Raising a lower bound with T1 and T2 operators, a few at a time: the π electrons of the cation C=CC=[OH+] with its C3–O–H9 angle at 125°

The cation C₃H₅O⁺ (SMILES C=CC=[OH+], with its heavy atoms numbered from the left), with its C3–O–H9 angle set to 125°. Bond lengths in Å: C1–C2 1.35; C2–C3 1.41; C3–O 1.26. We keep 4 electrons in 4 atom-centred combinations of RHF/6-31G orbitals, and freeze the other 26. They are 1 = p(C1), 2 = p(C2), 3 = p(C3), 4 = p(O).

Let a_p and b_p remove an up and a down electron from orbital p, and E_pq = a_p†a_q + b_p†b_q. Then H = Σ h_pq E_pq + ½ Σ (pq|rs) (E_pq E_rs − δ_qr E_ps) is defined by these rounded integrals, with h_pq = h_qp and (pq|rs) = (qp|rs) = (rs|pq). Any others are set to zero. That can drop small repulsion integrals, apart from their mean field, which we add to h. With that and the rounding, this H is only a model of the active space. Energies are in millihartree.
h11 = −1138, h22 = −1400, h33 = −1534, h44 = −1907, h12 = −135, h13 = 10, h14 = −4, h23 = −120, h24 = 7, h34 = −137
(11|11) = 621, (11|22) = 328, (11|33) = 207, (11|44) = 143, (22|22) = 628, (22|33) = 322, (22|44) = 210, (33|33) = 650, (33|44) = 359, (44|44) = 815
(12|12) = 5, (23|23) = 4, (34|34) = 4
(11|12) = −11, (11|14) = 3, (11|23) = −2, (11|34) = −2, (22|12) = −12, (22|23) = −8, (22|24) = 5, (22|34) = −4, (33|12) = −3, (33|13) = −2, (33|23) = −9, (33|34) = −4, (44|12) = −2, (44|13) = −2, (44|14) = 4, (44|23) = −6, (44|24) = 5, (44|34) = −13

E₀ is the lowest energy of this finite-basis H for N↑ = 2 up and N↓ = 2 down electrons. Write u_p = a_p†a_p and d_p = b_p†b_p for the occupations. ⟨H⟩ is linear in the moments, the expectation values of normal-ordered products, which make up the reduced density matrices (RDMs). As H is real, we can take the state to be real, so that a product and its adjoint have the same moment. We also average every state over exchanging up and down, so that ⟨d1⟩ = ⟨u1⟩ and so on. Minimizing ⟨H⟩ over all values of the moments that meet a chosen set of necessary conditions is a semidefinite program, and gives a lower bound (the variational 2-RDM method, or bootstrap).

The N-representability conditions that we impose are:
- Sum rules: ⟨(N↑ − 2)X⟩ = ⟨(N↓ − 2)X⟩ = 0, where X is 1, a_p†a_q or b_p†b_q.
- The square O†O has ⟨O†O⟩ ≥ 0 for every real combination O of the operators in a chosen basis, so that their moment matrix ⟨A†B⟩ is positive semidefinite. It has a block for each way of changing N↑ and N↓, up to exchanging them: a†a (with b†b and 1), a†b, aa, ba, a†a†, a†b†, a and a†. Complete blocks give the P (pair), Q (hole pair) and G (particle–hole) conditions.

For a cubic operator O, the three-body terms cancel in the anticommutator {O†, O} = O†O + OO†, which we take as its square. So ⟨{O†, O}⟩ ≥ 0 is one more condition on the same moments (Erdahl). Cubic operators in the basis get blocks of their own, with entries ⟨{A†, B}⟩. The blocks are a†aa (with b†ba) and b†aa, which if complete give the T2 condition, and aaa and baa, which give T1.

This H is small enough to diagonalize, so we do that first. To make a trial state, we take the main kets of the exact lowest state, and optimize and round their amplitudes. This trial state, which we don't normalize, gives an upper bound. In its kets, pq creates the singlet pair a_p†b_q† + a_q†b_p†, and pp creates a_p†b_p†.
ψ = 500|12 44⟩ + 496|22 44⟩ + 289|23 44⟩ + 272|12 34⟩ + 265|13 44⟩ + 259|22 34⟩ + 212|11 44⟩ − 140|14 33⟩ + 138|11 34⟩ − 129|24 33⟩ + 83|33 44⟩ + 72|12 33⟩ + 61|22 33⟩ − 48|14 22⟩ − 41|14 23⟩ + 36|11 33⟩ + 24|11 24⟩ − 9|13 22⟩ + 5|11 23⟩
Its energy is U ≈ −4959.699, and its correlation energy, counted from the determinant of its most occupied natural orbitals, is 36. The orbitals hold 0.71, 1.07, 0.59 and 1.63 electrons. By the gap we mean U minus the lower bound, and by a gain or loss a rise or fall of the lower bound. We also use E₀ to judge our progress and decide when to stop.

We start with every linear and quadratic operator in the basis. The bound is then −4961.383.

At each step we look for single operators or small groups that would rule out the current minimizer, and shortlist them, mainly by cheap estimates that use ψ. We try each candidate by solving again, and keep the one that raises the bound most per operator. Those that we show or work through are picked afterwards: the winner, and a sample that favours large gains and violations. Choices are made before rounding, and ties or very near ties are broken arbitrarily. Gains, losses and computed bounds follow from the rounded gaps, so a very small gain or loss shows as zero. Moments, matrix entries, weights and other diagnostics are each rounded from unrounded values, so they can disagree in the last digits, or show as zero when small. Numbers are computed in floating point unless they are called proved. Proved bounds are rounded outwards, and the windows between them come from the printed numbers, as do percentages. By the minimizer we mean the optimal moments, taken near their analytic centre if they aren't unique.

The dual solution is a certificate: it writes ⟨H⟩ as the bound plus nonnegative terms, such as weighted squares. A term's slack is its value in ψ, so the slacks add up to the gap and show where the bound, or ψ, falls short. In a tight certificate, an operator's square can therefore have a large weight only if the operator nearly annihilates ψ. A certificate's split into squares isn't unique, so squares that we quote in different places can come from different splits. If a square averages to −v at the minimizer, forcing it up to zero should raise the bound by about kv²/2, where k is its stiffness. A new operator often gains more than that, since it allows other squares too. One extra solve gives the stiffness of every square: 1/k = gᵀ(∇²Φ)⁻¹g, where g is the gradient of that average with respect to the independent moments, and Φ = −μ Σ log det is the interior-point solver's barrier, summed over the blocks and scalar inequalities, at the central path's point with μ = gap/200.

Step 1. The gap is 1.684. We try 16 candidates, and show 8.
Terms with most slack, taking at most one from each block: the square of u2 + d2 + 0.95 u1 − 1.55 + … with weight 38 has 0.36; the square of b3a3 + 0.37 b1a1 − 0.33 b2a2 − 0.31 b4a3 + … with weight 286 has 0.27.
add | lowest eigenvector of the enlarged matrix | eigenvalue −v | eigenvector's square in ψ | k | kv²/2 | gain
b1†a4a1, b1†a3a2, b2†a4a3, b3†a4a2, b3†a4a3 | 0.6 b2†a4a3 + 0.5 b1†a4a1 − 0.4 b1†a3a2 − 0.4 b3†a4a3 + … | −0.0027 | 0.0013 | 63000 | 0.23 | 0.191
b1†a4a3, b2†a4a2, b3†a2a1, b4†a2a1, b4†a4a2 | 0.8 b3†a2a1 − 0.4 b4†a2a1 + 0.4 b1†a4a3 + 0.2 b2†a4a2 + … | −0.0024 | 0.00032 | 230000 | 0.66 | 0.662
b2†a3a1, b2†a4a2, b2†a4a3, b4†a2a1, b4†a3a1 | 0.6 b2†a4a3 + 0.5 b4†a2a1 − 0.4 b2†a4a2 + 0.3 b2†a3a1 + … | −0.0029 | 0.00078 | 83000 | 0.35 | 0.351
b3†a3a1, b4†a2a1, b4†a3a1 | 0.9 b4†a2a1 + 0.4 b4†a3a1 + 0.1 b3†a3a1 | −0.00039 | 0.0022 | 120000 | 0.009 | 0.009
b1a2a1, b2a3a1, b4a3a1, b3a4a3, b4a4a3 | 0.8 b3a4a3 − 0.4 b4a4a3 + 0.4 b1a2a1 − 0.2 b2a3a1 + … | −0.0024 | 0.00032 | 230000 | 0.66 | 0.662
b2a2a1, b3a2a1, b3a3a1, b1a4a1, b1a3a2 | 0.6 b2a2a1 + 0.5 b1a3a2 − 0.4 b1a4a1 − 0.4 b3a2a1 + … | −0.0027 | 0.0013 | 63000 | 0.23 | 0.191
b2a2a1, b2a3a1, b2a4a2 | 0.8 b2a2a1 + 0.5 b2a3a1 − 0.3 b2a4a2 | −0.00054 | 0.0025 | 79000 | 0.012 | 0.012
b2a2a1, b2a3a1, b2a4a2, b4a4a2, b4a4a3 | 0.6 b2a2a1 + 0.5 b4a4a3 + 0.4 b2a3a1 − 0.3 b2a4a2 + … | −0.0029 | 0.00078 | 83000 | 0.35 | 0.351
We keep b1†a4a3, b2†a4a2, b3†a2a1, b4†a2a1 and b4†a4a2.

Step 2. The gap is 1.022. We try 23 candidates, and show 8.
Terms with most slack: the square of b3†a2a1 − 0.56 b4†a2a1 + 0.55 b1†a4a3 + 0.28 b2†a4a2 + … with weight 284 has 0.16; the square of a2†a1 − b2†b1 + 0.97 u1 − 0.97 d1 + … with weight 17 has 0.11.
The minimizer has ⟨u1d3⟩ = 0.1127 (0.1112 in ψ) and ⟨u4a2†a3⟩ = 0.2229 (0.2205 in ψ; coefficient −24 in ⟨H⟩, counting every term with this moment). For A = b3†a2a1, B = b1†a4a3, C = b1†a4a2 and D = b4†a2a1,
⟨{A†, A}⟩ = ⟨u3⟩ + ⟨u1u2⟩ − ⟨u1d3⟩ − ⟨u2d3⟩ = 0.02561
⟨{A†, B}⟩ = 0, ⟨{B†, B}⟩ = ⟨u1⟩ − ⟨u1d3⟩ − ⟨u1d4⟩ + ⟨u3u4⟩ = 0.06320
⟨{A†, C}⟩ = ⟨a1†b1†b4a3⟩ = −0.01152, ⟨{B†, C}⟩ = −⟨d1a2†a3⟩ + ⟨u4a2†a3⟩ = 0.11765, ⟨{C†, C}⟩ = ⟨u1⟩ − ⟨u1d2⟩ − ⟨u1d4⟩ + ⟨u2u4⟩ = 0.2471
⟨{A†, D}⟩ = ⟨a3†a4⟩ − ⟨d1a3†a4⟩ − ⟨d2a3†a4⟩ = 0.04291, ⟨{B†, D}⟩ = 0, ⟨{C†, D}⟩ = ⟨a1†b1†b4a4⟩ = 0.00410, ⟨{D†, D}⟩ = ⟨u4⟩ + ⟨u1u2⟩ − ⟨u1d4⟩ − ⟨u2d4⟩ = 0.0939
So O = A − 0.9B + 0.5C − 0.48D has ⟨{O†, O}⟩ = −0.00036, against 0.0032 in ψ.
Adding b1†a4a2 would give the enlarged matrix the lowest eigenvalue −0.00060, whose eigenvector's square has stiffness 470000, which suggests a gain of 0.085. It gains 0.127.
Other candidates:
add | eigenvector | −v | in ψ | k | kv²/2 | gain
b2†a3a1 | 0.9 b3†a2a1 − 0.4 b4†a2a1 + 0.2 b2†a3a1 + 0.08 b1†a4a3 + … | −0.00059 | 0.00021 | 480000 | 0.084 | 0.154
b2†a3a1, b2†a4a1, b3†a3a1 | 0.5 b2†a4a1 + 0.5 b3†a2a1 + 0.4 b3†a3a1 + 0.3 b4†a2a1 + … | −0.0027 | 0.00021 | 84000 | 0.31 | 0.552
b2†a4a1, b3†a3a1 | 0.5 b4†a2a1 + 0.5 b3†a3a1 + 0.5 b2†a4a1 + 0.4 b1†a4a3 + … | −0.0018 | 0.00036 | 95000 | 0.15 | 0.201
b2†a3a2 | 0.9 b3†a2a1 − 0.4 b4†a2a1 + 0.2 b1†a4a3 − 0.06 b2†a3a2 + … | −0.00013 | 0.00032 | 1500000 | 0.013 | 0.031
b3†a3a1 | 0.8 b3†a2a1 + 0.4 b1†a4a3 − 0.3 b4†a2a1 + 0.06 b3†a3a1 + … | −0.00013 | 0.00035 | 2500000 | 0.021 | 0.041
b4†a4a1 | 0.8 b3†a2a1 + 0.5 b1†a4a3 − 0.3 b4†a2a1 − 0.1 b4†a4a1 + … | −0.00010 | 0.00048 | 2000000 | 0.010 | 0.022
b4†a3a2 | 0.8 b3†a2a1 − 0.5 b4†a2a1 + 0.4 b1†a4a3 + 0.08 b4†a3a2 + … | −0.00016 | 0.00028 | 3500000 | 0.045 | 0.058
We keep b2†a3a1, b2†a4a1 and b3†a3a1.

Step 3. The gap is 0.470. We try 22 candidates, and show 7.
Slack in each block or other part of the certificate, leaving out any that rounds to zero: a†a 0.156, a†b 0.079, aa 0.014, ba 0.077, a†a† 0.014, a†b† 0.051, b†aa 0.079.
The minimizer has ⟨u1a3†a4⟩ = 0.1464 (0.1440 in ψ; coefficient −8 in ⟨H⟩) and ⟨d2a2†a4⟩ = −0.0336 (−0.0330 in ψ; coefficient 20 in ⟨H⟩). For A = b2†a2a1, B = b2†a3a1, C = b2†a4a1 and D = b3†a3a1,
⟨{A†, A}⟩ = ⟨u2⟩ + ⟨u1u2⟩ − ⟨u1d2⟩ − ⟨u2d2⟩ = 0.06126
⟨{A†, B}⟩ = ⟨u1a2†a3⟩ − ⟨d2a2†a3⟩ = −0.09908, ⟨{B†, B}⟩ = ⟨u2⟩ + ⟨u1u3⟩ − ⟨u1d2⟩ − ⟨u2d3⟩ = 0.2079
⟨{A†, C}⟩ = ⟨u1a2†a4⟩ − ⟨d2a2†a4⟩ = 0.05882, ⟨{B†, C}⟩ = ⟨u1a3†a4⟩ − ⟨d2a3†a4⟩ = −0.0406, ⟨{C†, C}⟩ = ⟨u2⟩ + ⟨u1u4⟩ − ⟨u1d2⟩ − ⟨u2d4⟩ = 0.1166
⟨{A†, D}⟩ = −⟨a2†b3†b2a3⟩ = −0.0668, ⟨{B†, D}⟩ = ⟨a2†a3⟩ − ⟨d1a2†a3⟩ − ⟨d3a2†a3⟩ = 0.067, ⟨{C†, D}⟩ = −⟨a2†b3†b4a3⟩ = −0.094, ⟨{D†, D}⟩ = ⟨u3⟩ + ⟨u1u3⟩ − ⟨u1d3⟩ − ⟨u3d3⟩ = 0.22
So O = A + 0.4B − 0.33C + 0.04D has ⟨{O†, O}⟩ = −0.00051, against 0.00060 in ψ.
Adding b2†a2a1 would give eigenvalue −0.00053 and stiffness 240000, so we expect 0.034. It gains 0.041.
Other candidates:
add | eigenvector | −v | in ψ | k | kv²/2 | gain
b2†a3a2, b4†a3a1 | 0.7 b1†a4a3 + 0.4 b2†a3a2 − 0.4 b4†a2a1 − 0.3 b4†a3a1 + … | −0.0014 | 0.00012 | 110000 | 0.11 | 0.151
b3†a4a1 | 0.6 b3†a2a1 − 0.5 b1†a4a3 − 0.4 b3†a4a1 − 0.3 b2†a4a2 + … | −0.00032 | 0.00028 | 240000 | 0.012 | 0.021
b3†a3a2 | 0.6 b3†a3a2 − 0.4 b2†a4a1 + 0.4 b4†a4a2 − 0.4 b4†a2a1 + … | −0.00088 | 0.000083 | 250000 | 0.10 | 0.083
b3†a4a2 | 0.8 b3†a2a1 − 0.6 b4†a2a1 + 0.1 b1†a4a3 − 0.08 b3†a4a2 + … | −0.00014 | 0.000040 | 2800000 | 0.027 | 0.043
b3†a4a3 | 0.8 b3†a2a1 − 0.4 b4†a2a1 − 0.3 b3†a4a3 + 0.1 b2†a3a1 + … | −0.00049 | 0.00022 | 360000 | 0.043 | 0.110
b4†a3a2 | 0.7 b4†a2a1 − 0.6 b3†a2a1 + 0.3 b2†a4a1 − 0.1 b4†a3a2 + … | −0.00024 | 0.000079 | 1700000 | 0.049 | 0.069
We keep b3†a4a3, which takes two electrons from p(C3) and p(O) and puts one into p(C3). The new certificate has b3†a4a3 in the square of b3†a2a1 − 0.49 b4†a2a1 − 0.16 b3†a4a3 + 0.012 b2†a4a2 + …, with weight 495, and its cross terms with b3†a4a3 supply 1.8 of the coefficient 8 of ⟨a2†b3†b2a3⟩ in ⟨H⟩.

Step 4. The gap is 0.360. We try 22 candidates, and show 8.
Terms with most slack: the square of u3 + d3 + 0.91 u1 − 1.54 + … with weight 29 has 0.05; the square of a3†b3 − 0.52 a4†b3 + 0.51 a1†b2 − 0.43 a3†b4 + … with weight 97 has 0.043.
The minimizer has ⟨u1u4⟩ = 0.2646 (0.2669 in ψ) and ⟨a3†b4†b3a4⟩ = 0.1503 (0.1492 in ψ; coefficient 8 in ⟨H⟩). For A = b4†a4a1, B = b3†a3a1, C = b2†a3a1 and D = b2†a4a1,
⟨{A†, A}⟩ = ⟨u4⟩ + ⟨u1u4⟩ − ⟨u1d4⟩ − ⟨u4d4⟩ = 0.14494
⟨{A†, B}⟩ = −⟨a3†b4†b3a4⟩ = −0.15033, ⟨{B†, B}⟩ = ⟨u3⟩ + ⟨u1u3⟩ − ⟨u1d3⟩ − ⟨u3d3⟩ = 0.21674
⟨{A†, C}⟩ = −⟨a2†b4†b3a4⟩ = 0.03228, ⟨{B†, C}⟩ = ⟨a2†a3⟩ − ⟨d1a2†a3⟩ − ⟨d3a2†a3⟩ = 0.06700, ⟨{C†, C}⟩ = ⟨u2⟩ + ⟨u1u3⟩ − ⟨u1d2⟩ − ⟨u2d3⟩ = 0.2069
⟨{A†, D}⟩ = ⟨a2†a4⟩ − ⟨d1a2†a4⟩ − ⟨d4a2†a4⟩ = 0.03550, ⟨{B†, D}⟩ = −⟨a2†b3†b4a3⟩ = −0.09394, ⟨{C†, D}⟩ = ⟨u1a3†a4⟩ − ⟨d2a3†a4⟩ = −0.0416, ⟨{D†, D}⟩ = ⟨u2⟩ + ⟨u1u4⟩ − ⟨u1d2⟩ − ⟨u2d4⟩ = 0.1176
So O = A + 0.95B − 0.4C + 0.3D has ⟨{O†, O}⟩ = −0.00040, against 0.00059 in ψ.
Adding b4†a4a1 would give eigenvalue −0.00064 and stiffness 210000, so we expect 0.043. It gains 0.077.
Other candidates:
add | eigenvector | −v | in ψ | k | kv²/2 | gain
b1†a2a1 | 0.7 b1†a2a1 − 0.4 b4†a2a1 − 0.4 b2†a4a1 + 0.3 b2†a3a1 + … | −0.00040 | 0.000048 | 180000 | 0.014 | 0.021
b1†a4a1, b1†a4a2, b3†a3a2 | 0.5 b1†a4a2 + 0.5 b3†a3a2 − 0.4 b4†a2a1 − 0.3 b1†a4a3 + … | −0.0014 | 0.00014 | 93000 | 0.091 | 0.127
b1†a4a2 | 0.6 b1†a4a2 − 0.5 b1†a4a3 − 0.4 b4†a2a1 + 0.4 b3†a4a3 + … | −0.00048 | 0.000084 | 200000 | 0.023 | 0.024
b2†a3a2, b4†a3a1 | 0.7 b1†a4a3 + 0.4 b2†a3a2 − 0.3 b4†a2a1 − 0.3 b4†a3a1 + … | −0.0013 | 0.00006 | 120000 | 0.10 | 0.140
b2†a4a3 | 0.6 b1†a4a3 + 0.6 b2†a4a3 − 0.3 b2†a4a1 − 0.3 b4†a2a1 + … | −0.00050 | 0.000048 | 290000 | 0.036 | 0.043
b3†a3a2 | 0.6 b3†a3a2 − 0.4 b4†a2a1 − 0.4 b2†a4a1 + 0.3 b4†a4a2 + … | −0.00067 | 0.000072 | 280000 | 0.063 | 0.066
b3†a4a2 | 0.8 b3†a4a3 − 0.3 b3†a4a2 + 0.3 b2†a4a2 + 0.3 b1†a4a3 + … | −0.00072 | 0.000048 | 260000 | 0.067 | 0.069
We keep b4†a4a1, which takes two electrons from p(C1) and p(O) and puts one into p(O). The new certificate has b4†a4a1 in the square of b4†a4a1 + 0.68 b3†a3a1 − 0.35 b2†a3a1 + 0.11 b2†a4a1 + …, with weight 117, and its cross terms with b4†a4a1 supply 25 of the coefficient 28 of ⟨a2†a4⟩ in ⟨H⟩.

Step 5. The gap is 0.283. We try 21 candidates, and show 9.
Slack by part: a†a 0.076, a†b 0.032, aa 0.021, ba 0.049, a†a† 0.022, a†b† 0.037, b†aa 0.046.
The minimizer has ⟨a2†b3†b2a3⟩ = 0.0652 (0.0635 in ψ; coefficient 8 in ⟨H⟩) and ⟨a3†b4†b3a4⟩ = 0.1500 (0.1492 in ψ; coefficient 8 in ⟨H⟩). For A = b2†a2a1, B = b3†a3a1 and C = b4†a4a1,
⟨{A†, A}⟩ = ⟨u2⟩ + ⟨u1u2⟩ − ⟨u1d2⟩ − ⟨u2d2⟩ = 0.06103
⟨{A†, B}⟩ = −⟨a2†b3†b2a3⟩ = −0.06522, ⟨{B†, B}⟩ = ⟨u3⟩ + ⟨u1u3⟩ − ⟨u1d3⟩ − ⟨u3d3⟩ = 0.21495
⟨{A†, C}⟩ = −⟨a2†b4†b2a4⟩ = 0.00380, ⟨{B†, C}⟩ = −⟨a3†b4†b3a4⟩ = −0.15002, ⟨{C†, C}⟩ = ⟨u4⟩ + ⟨u1u4⟩ − ⟨u1d4⟩ − ⟨u4d4⟩ = 0.14631
So O = A + B + C has ⟨{O†, O}⟩ = −0.00059, against 0 in ψ.
Adding b2†a2a1 would give eigenvalue −0.00043 and stiffness 240000, so we expect 0.022. It gains 0.027.
Other candidates:
add | eigenvector | −v | in ψ | k | kv²/2 | gain
b1†a2a1 | 0.7 b1†a2a1 − 0.4 b4†a2a1 − 0.4 b2†a4a1 + 0.3 b2†a3a1 + … | −0.00045 | 0.000031 | 300000 | 0.030 | 0.036
b1†a2a1, b2†a2a1, b3†a3a2 | 0.4 b2†a4a1 − 0.4 b2†a2a1 − 0.4 b2†a3a1 − 0.4 b1†a2a1 + … | −0.00082 | 0.000086 | 150000 | 0.050 | 0.073
b1†a3a1 | 0.7 b3†a2a1 + 0.5 b3†a3a1 + 0.3 b4†a4a1 − 0.08 b1†a3a1 + … | −0.000044 | 0.000017 | 5500000 | 0.005 | 0.011
b1†a3a2 | 0.7 b1†a4a3 − 0.5 b1†a3a2 − 0.4 b2†a3a1 + 0.2 b4†a2a1 + … | −0.00041 | 0.000065 | 330000 | 0.028 | 0.045
b2†a4a3 | 0.5 b2†a4a3 + 0.5 b1†a4a3 − 0.4 b2†a4a1 − 0.3 b4†a2a1 + … | −0.00047 | 0.000021 | 370000 | 0.041 | 0.052
b3†a3a2 | 0.6 b3†a3a2 − 0.5 b4†a2a1 − 0.5 b2†a4a1 − 0.3 b3†a3a1 + … | −0.00039 | 0.000042 | 270000 | 0.021 | 0.026
b3†a4a2 | 0.7 b3†a4a3 + 0.3 b1†a4a3 − 0.3 b3†a4a2 + 0.3 b2†a4a2 + … | −0.00068 | 0.000018 | 290000 | 0.067 | 0.063
b4†a3a2 | 0.6 b3†a4a3 − 0.4 b4†a2a1 + 0.4 b2†a4a2 + 0.2 b4†a3a2 + … | −0.00058 | 0.000049 | 240000 | 0.040 | 0.039
We keep b3†a4a2, which takes two electrons from p(C2) and p(O) and puts one into p(C3). To see why b3†a4a3 and b3†a4a2 go together, note that b3†a4a3|23 44⟩ = b3†a4a2|22 44⟩. These kets have amplitudes 289 and 496 in ψ, so they cancel in b3†a4a3 − 0.58 b3†a4a2. Its square averages to 0.011 in ψ, against 0.091 for b3†a4a3 alone. The new certificate has b3†a4a2 in the square of b3†a4a3 − 0.4 b3†a4a2 + 0.39 b2†a4a2 − 0.36 b2†a4a1 + …, with weight 100.

Step 6. The gap is 0.220. We try 15 candidates, and show 7.
Terms with most slack: the square of b3†a2a1 + 0.68 b3†a3a1 + 0.55 b4†a4a1 + 0.4 b2†a4a1 + … with weight 186 has 0.041; the square of u3 + d3 + 0.77 u1 − 1.5 + … with weight 50 has 0.028.
The minimizer has ⟨a1†b4†b1a4⟩ = 0.0285 (0.0277 in ψ; coefficient 0 in ⟨H⟩). For A = b1†a2a1, B = b2†a3a1, C = b4†a4a2 and D = b2†a4a1,
⟨{A†, A}⟩ = ⟨u1⟩ + ⟨u1u2⟩ − ⟨u1d1⟩ − ⟨u1d2⟩ = 0.055996
⟨{A†, B}⟩ = −⟨a1†b3†b2a2⟩ = −0.101927, ⟨{B†, B}⟩ = ⟨u2⟩ + ⟨u1u3⟩ − ⟨u1d2⟩ − ⟨u2d3⟩ = 0.20680
⟨{A†, C}⟩ = ⟨a1†b4†b1a4⟩ = 0.02852, ⟨{B†, C}⟩ = 0, ⟨{C†, C}⟩ = ⟨u4⟩ + ⟨u2u4⟩ − ⟨u2d4⟩ − ⟨u4d4⟩ = 0.1782
⟨{A†, D}⟩ = −⟨a1†b4†b2a2⟩ = 0.03823, ⟨{B†, D}⟩ = ⟨u1a3†a4⟩ − ⟨d2a3†a4⟩ = −0.04186, ⟨{C†, D}⟩ = −⟨a1†b4†b2a2⟩ = 0.0382, ⟨{D†, D}⟩ = ⟨u2⟩ + ⟨u1u4⟩ − ⟨u1d2⟩ − ⟨u2d4⟩ = 0.1186
So O = A + 0.47B − 0.14C − 0.1D has ⟨{O†, O}⟩ = −0.000082, against 0.00010 in ψ.
Adding b1†a2a1 would give eigenvalue −0.00026 and stiffness 290000, so we expect 0.010. It gains 0.014.
Other candidates:
add | eigenvector | −v | in ψ | k | kv²/2 | gain
b1†a3a2 | 0.7 b1†a4a3 − 0.6 b1†a3a2 − 0.3 b2†a3a1 + 0.2 b4†a2a1 + … | −0.00035 | 0.000020 | 250000 | 0.015 | 0.035
b1†a4a2 | 0.6 b1†a4a3 − 0.5 b1†a4a2 + 0.3 b4†a2a1 − 0.3 b4†a4a1 + … | −0.00031 | 0.000016 | 340000 | 0.016 | 0.048
b2†a2a1 | 0.7 b2†a2a1 − 0.5 b2†a4a1 − 0.4 b4†a2a1 − 0.2 b4†a4a2 + … | −0.00051 | 0.00010 | 110000 | 0.014 | 0.020
b3†a4a1 | 0.5 b3†a3a1 + 0.5 b3†a4a3 + 0.4 b3†a2a1 − 0.3 b3†a4a1 + … | −0.00028 | 0.000034 | 520000 | 0.020 | 0.045
b3†a3a2 | 0.5 b3†a3a2 − 0.5 b3†a4a3 + 0.3 b4†a4a2 − 0.3 b4†a2a1 + … | −0.00038 | 0.000015 | 260000 | 0.019 | 0.025
b4†a3a2 | 0.5 b4†a2a1 − 0.5 b4†a4a2 − 0.4 b4†a3a2 − 0.4 b3†a4a2 + … | −0.00022 | 0.000059 | 250000 | 0.006 | 0.008
We keep b1†a4a2, which takes two electrons from p(C2) and p(O) and puts one into p(C1). Note that b1†a4a3|23 44⟩ = b1†a4a2|22 44⟩. These kets have amplitudes 289 and 496 in ψ, so they cancel in b1†a4a3 − 0.58 b1†a4a2. Its square averages to 0.011 in ψ, against 0.063 for b1†a4a3 alone. The new certificate has b1†a4a2 in the square of b1†a4a3 − 0.95 b4†a4a1 − 0.7 b3†a3a1 − 0.68 b1†a4a2 − 0.27 b3†a4a2 + …, with weight 109, and its cross terms with b1†a4a2 supply all of the coefficient 40 of ⟨a1†a3⟩ in ⟨H⟩.

Step 7. The gap is 0.172. We try 12 candidates, and show 8.
Slack by part: a†a 0.062, a†b 0.023, aa 0.015, ba 0.015, a†a† 0.015, a†b† 0.014, b†aa 0.028.
add | eigenvector | −v | in ψ | k | kv²/2 | gain
b1†a2a1 | 0.8 b1†a2a1 − 0.4 b2†a4a1 − 0.3 b4†a2a1 + 0.2 b2†a3a1 + … | −0.00023 | 0.000009 | 520000 | 0.014 | 0.014
b1†a3a1 | 0.6 b1†a4a3 + 0.5 b3†a2a1 + 0.4 b3†a3a1 − 0.1 b1†a3a1 + … | −0.00010 | 0.000021 | 1500000 | 0.008 | 0.013
b1†a4a1 | 0.6 b3†a4a3 − 0.5 b1†a4a1 − 0.4 b3†a4a2 − 0.3 b3†a2a1 + … | −0.00026 | 0.000010 | 200000 | 0.007 | 0.012
b1†a3a2 | 0.7 b1†a4a3 − 0.5 b1†a3a2 − 0.3 b2†a3a1 + 0.2 b4†a2a1 + … | −0.00031 | 0.000024 | 290000 | 0.014 | 0.025
b2†a2a1 | 0.6 b2†a2a1 − 0.5 b2†a4a1 − 0.4 b4†a2a1 + 0.3 b4†a4a1 + … | −0.00045 | 0.000078 | 230000 | 0.023 | 0.028
b2†a4a3 | 0.7 b2†a4a3 + 0.4 b1†a4a3 − 0.3 b3†a3a1 − 0.3 b4†a2a1 + … | −0.00029 | 0.000006 | 390000 | 0.016 | 0.025
b3†a3a2 | 0.6 b3†a3a2 − 0.5 b3†a4a3 − 0.3 b4†a2a1 + 0.3 b4†a4a2 + … | −0.00036 | 0.000022 | 420000 | 0.027 | 0.038
b4†a3a1 | 0.5 b3†a2a1 − 0.4 b1†a4a2 + 0.4 b4†a4a1 + 0.2 b4†a3a1 + … | −0.00023 | 0.000020 | 710000 | 0.019 | 0.027
We keep b3†a3a2, which takes two electrons from p(C2) and p(C3) and puts one into p(C3). The new certificate has b3†a3a2 in the square of b3†a4a3 − b3†a3a2 + 0.9 b2†a4a1 + 0.62 b4†a2a1 + …, with weight 58.

Step 8. The gap is 0.134. We try 15 candidates, and show 7.
Terms with most slack: the square of u1 + d1 + 0.86 a2†a1 + 0.86 b2†b1 + … with weight 30 has 0.019; the square of b3a3 + 0.98 b1a1 − 0.54 b3a2 − 0.54 b2a3 + … with weight 52 has 0.017; the square of a2†b1 − 0.58 a1†b2 − 0.52 a2†b2 + 0.46 a1†b1 + … with weight 140 has 0.016.
add | eigenvector | −v | in ψ | k | kv²/2 | gain
b1†a2a1 | 0.7 b1†a2a1 + 0.5 b2†a3a1 + 0.3 b3†a3a2 + 0.3 b3†a2a1 + … | −0.00019 | 0.000010 | 320000 | 0.006 | 0.011
b1†a3a2 | 0.7 b1†a4a3 − 0.5 b1†a3a2 − 0.3 b2†a3a1 + 0.3 b4†a2a1 + … | −0.00026 | 0.000021 | 300000 | 0.010 | 0.023
b2†a3a2, b4†a3a1 | 0.5 b3†a2a1 − 0.4 b1†a4a3 + 0.4 b4†a3a1 − 0.3 b2†a3a2 + … | −0.00034 | 0.000004 | 280000 | 0.016 | 0.032
b2†a4a3 | 0.7 b2†a4a3 + 0.3 b1†a4a3 − 0.3 b3†a3a1 − 0.3 b4†a2a1 + … | −0.00029 | 0.000006 | 370000 | 0.016 | 0.024
b3†a4a1 | 0.6 b3†a2a1 + 0.4 b3†a4a3 − 0.3 b1†a4a2 − 0.3 b3†a4a1 + … | −0.00019 | 0.000036 | 690000 | 0.012 | 0.021
b4†a3a2 | 0.5 b3†a3a2 − 0.5 b1†a4a3 − 0.4 b4†a3a2 − 0.3 b3†a4a2 + … | −0.00019 | 0.000072 | 380000 | 0.007 | 0.008
b4†a4a3 | 0.7 b4†a4a3 + 0.4 b4†a2a1 − 0.4 b4†a4a1 + 0.3 b2†a4a1 + … | −0.00023 | 0.000034 | 930000 | 0.025 | 0.029
We keep b4†a4a3, which takes two electrons from p(C3) and p(O) and puts one into p(O). The new certificate has b4†a4a3 in the square of b4†a4a3 − 0.98 b3†a2a1 + 0.98 b4†a2a1 − 0.42 b4†a4a1 + …, with weight 107.

Step 9. The gap is 0.105. We try 10 candidates, and show 7.
Slack by part: a†a 0.042, a†b 0.013, aa 0.004, ba 0.010, a†a† 0.004, a†b† 0.011, b†aa 0.021.
add | eigenvector | −v | in ψ | k | kv²/2 | gain
b1†a4a1 | 0.5 b3†a4a3 − 0.5 b1†a4a1 + 0.4 b1†a4a2 − 0.3 b3†a2a1 + … | −0.000069 | 0.000018 | 160000 | <0.001 | 0.001
b2†a2a1 | 0.5 b3†a2a1 − 0.5 b2†a2a1 + 0.4 b2†a4a1 − 0.3 b3†a3a2 + … | −0.000063 | 0.000029 | 1600000 | 0.003 | 0.009
b2†a3a2 | 0.5 b1†a4a3 + 0.5 b3†a3a1 + 0.4 b3†a2a1 + 0.2 b2†a3a2 + … | −0.00013 | 0.000005 | 1200000 | 0.010 | 0.014
b2†a4a3 | 0.7 b2†a4a3 − 0.3 b4†a2a1 − 0.3 b3†a3a1 + 0.3 b1†a4a3 + … | −0.00030 | 0.000006 | 540000 | 0.024 | 0.037
b3†a4a1 | 0.4 b3†a2a1 − 0.4 b1†a4a2 + 0.4 b3†a3a1 − 0.3 b3†a4a1 + … | −0.00027 | 0.000013 | 620000 | 0.023 | 0.035
b4†a3a1 | 0.5 b4†a2a1 + 0.4 b3†a2a1 − 0.4 b1†a4a2 + 0.2 b4†a3a1 + … | −0.00019 | 0.000005 | 870000 | 0.016 | 0.026
b4†a3a2 | 0.5 b4†a3a2 − 0.4 b4†a4a3 − 0.4 b4†a2a1 + 0.3 b4†a4a2 + … | −0.00021 | 0.000015 | 690000 | 0.015 | 0.018
We keep b2†a4a3, which takes two electrons from p(C3) and p(O) and puts one into p(C2).

With 15 operators added, the bound is −4959.767 and the gap is 0.068. We stop here, because little is left to gain in this way.

To judge what completing one block would gain, we can add up kv²/2 over the negative eigenvectors that it would have at the last minimizer:
block | lowest eigenvalue | Σ kv²/2 | gain
a†aa | −0.00070 | 0.29 | 0.067
b†aa | −0.00052 | 0.084 | 0.056
aaa | 0 | 0 | 0.000
baa | −0.00052 | 0.084 | 0.056
Completing every cubic block would leave a gap of 0.001.

To see which of the first 8 choices still matter, we take each out of the final basis in turn:
operators | gain when added | loss if removed now
b1†a4a3, b2†a4a2, b3†a2a1, b4†a2a1, b4†a4a2 | 0.662 | 1.173
b2†a3a1, b2†a4a1, b3†a3a1 | 0.552 | 0.278
b3†a4a3 | 0.110 | 0.066
b4†a4a1 | 0.077 | 0.063
b3†a4a2 | 0.063 | 0.049
b1†a4a2 | 0.048 | 0.057
b3†a3a2 | 0.038 | 0.058
b4†a4a3 | 0.029 | 0.042

The sum-of-squares certificate for the conditions that we chose, rounded to rational numbers and verified in exact arithmetic, proves E₀ ≥ −4959.768. These are some of its main squares:
weight | operator | slack
161 | a3†b3† + 0.73 a3†b4† + 0.73 a4†b3† + 0.42 a2†b2† + … | 0.012
499 | b3†a2a1 − 0.31 b4†a2a1 + 0.28 b2†a4a1 − 0.22 b4†a4a3 + … | 0.002
204 | b4†a4a3 − 0.41 b4†a4a1 + 0.25 b3†a4a2 + 0.21 b4†a4a2 + … | 0.002
109 | b2†a4a1 + 0.86 b3†a3a1 − 0.75 b1†a4a3 + 0.62 b4†a2a1 + … | 0.001
105 | b3†a4a3 + 0.57 b1†a4a3 − 0.56 b4†a4a1 − 0.55 b3†a3a2 + … | 0.001
83 | b2†a4a3 + 0.63 b1†a4a2 − 0.57 b4†a2a1 + 0.35 b3†a4a2 + … | 0.0002
Note that (b3†a2a1)†|24 33⟩ = −(b4†a2a1)†|23 44⟩. These kets have amplitudes −129 and 289 in ψ, so they cancel in the adjoint of b3†a2a1 − 0.45 b4†a2a1. Its square averages to 0.0070 in ψ, against 0.027 for b3†a2a1 alone.
Note that b4†a4a3|14 33⟩ = b3†a4a2|12 44⟩. These kets have amplitudes −140 and 500 in ψ, so they cancel in b4†a4a3 + 0.28 b3†a4a2. Its square averages to 0.0036 in ψ, against 0.025 for b4†a4a3 alone.
Note that b2†a4a3|13 44⟩ = −b1†a4a2|22 44⟩. These kets have amplitudes 265 and 496 in ψ, so they cancel in b2†a4a3 + 0.53 b1†a4a2. Its square averages to 0.018 in ψ, against 0.058 for b2†a4a3 alone.

With the trial state, we have proved −4959.768 ≤ E₀ ≤ −4959.699, a window of 0.069, or 0.19% of ψ's correlation energy. Our earlier diagonalization gave E₀ ≈ −4959.700, so the lower bound is off by 0.068 and the upper by 0.001.